A two-dimensional exciton near a dielectric interface

At the distance d = 0.25 begins a medium with 9 times the permittivity, so v = 1/r − 0.8/√(r² + 0.25). In excitonic units the relative motion in the continuum plane has H = −½∇² + V, with V = −v. Enclose E, the third level with angular momentum m = 1.

Bounds are rounded outwards (lower ones down, upper ones up), and coefficients so as to raise the parabola. Gaps and percentages come from the printed numbers.

On radial functions, with measure r dr, H = −½(d²/dr² + (1/r)d/dr) + 0.5/r² + V. Near 0, v ≈ 1/r − 1.6, and far out v ≈ 0.2/r + 0.1/r³. Since V ≥ −1/r, the Coulomb level with two nodes, n = 7/2, gives E ≥ −1²/(2·3.5²) = −2/49. V is concave in r², so it lies below the parabola −0.001666 + 0.00000001715r² that touches at r = 180. Its frequency is ω = √0.0000000343, so E ≤ −0.001666 + 6ω ≤ −0.000554.

Some values, each from the unrounded v:
r | r·v | V | parabola
3 | 0.211 | −0.0703 | −0.00167
9 | 0.201 | −0.0224 | −0.00166
20 | 0.200 | −0.0100 | −0.00166
40 | 0.200 | −0.00500 | −0.00164
70 | 0.200 | −0.00286 | −0.00158
90 | 0.200 | −0.00222 | −0.00153
100 | 0.200 | −0.00200 | −0.00149
200 | 0.200 | −0.00100 | −9.80e-4
400 | 0.200 | −5.00e-4 | 0.00108

Temple's E ≥ ⟨H⟩ − variance/(ρ − ⟨H⟩) needs a floor ρ under all but three levels of m = 1. Counting nodes in a staircase below V gives ρ = −0.001025.

Lehmann's and Ritz's bounds from r (1 + (α − 2/3)r)exp(−αr), with a geometric sequence of α chosen afresh in each row. The moments (uncertified) are Ritz's, and the variance is that of the mixture with the highest Temple bound. Gaps are relative to the binding at the best upper bound.
functions | first α | ratio | ⟨r⟩ | ⟨v⟩ | variance | lower | upper | gap/binding | seconds, given the α
3 | 0.039 | 1.2 | 142 | 0.00166 | 1.5e-7 | −0.00181 | −0.00122 | 0.36 | 0.02
4 | 0.03 | 1.5 | 101 | 0.00264 | 1.1e-7 | −0.00174 | −0.00143 | 0.19 | 0.02
5 | 0.03 | 1.5 | 99.6 | 0.00285 | 1.0e-7 | −0.00173 | −0.00146 | 0.16 | 0.03
7 | 0.03 | 1.5 | 97.7 | 0.00284 | 1.0e-7 | −0.00173 | −0.00152 | 0.13 | 0.03
10 | 0.05 | 1.5 | 87.4 | 0.00342 | 1.3e-8 | −0.001674 | −0.001654 | 0.012 | 0.04
14 | 0.05 | 1.3 | 88.8 | 0.00336 | 1.7e-9 | −0.0016580 | −0.0016559 | 0.0013 | 0.05
19 | 0.04 | 1.3 | 88.7 | 0.00336 | 4.5e-12 | −0.0016560250 | −0.0016560204 | 2.8e-6 | 0.06

So −0.0016560250 ≤ E ≤ −0.0016560204. Half of the variance comes from r < 63 with three functions, and from r < 27 with 19. Relative to the binding energy, the earlier lower bound falls short of the best upper one by 2360% (Coulomb).

Varying d:
d | parabola | lower | upper
0.0875 | −0.000554 | −0.0016379 | −0.0016353
0.175 | −0.000554 | −0.0016465 | −0.0016440
0.25 | −0.000554 | −0.0016561 | −0.0016560
0.35 | −0.000554 | −0.0016814 | −0.0016791
0.7 | −0.000555 | −0.0018458 | −0.0018453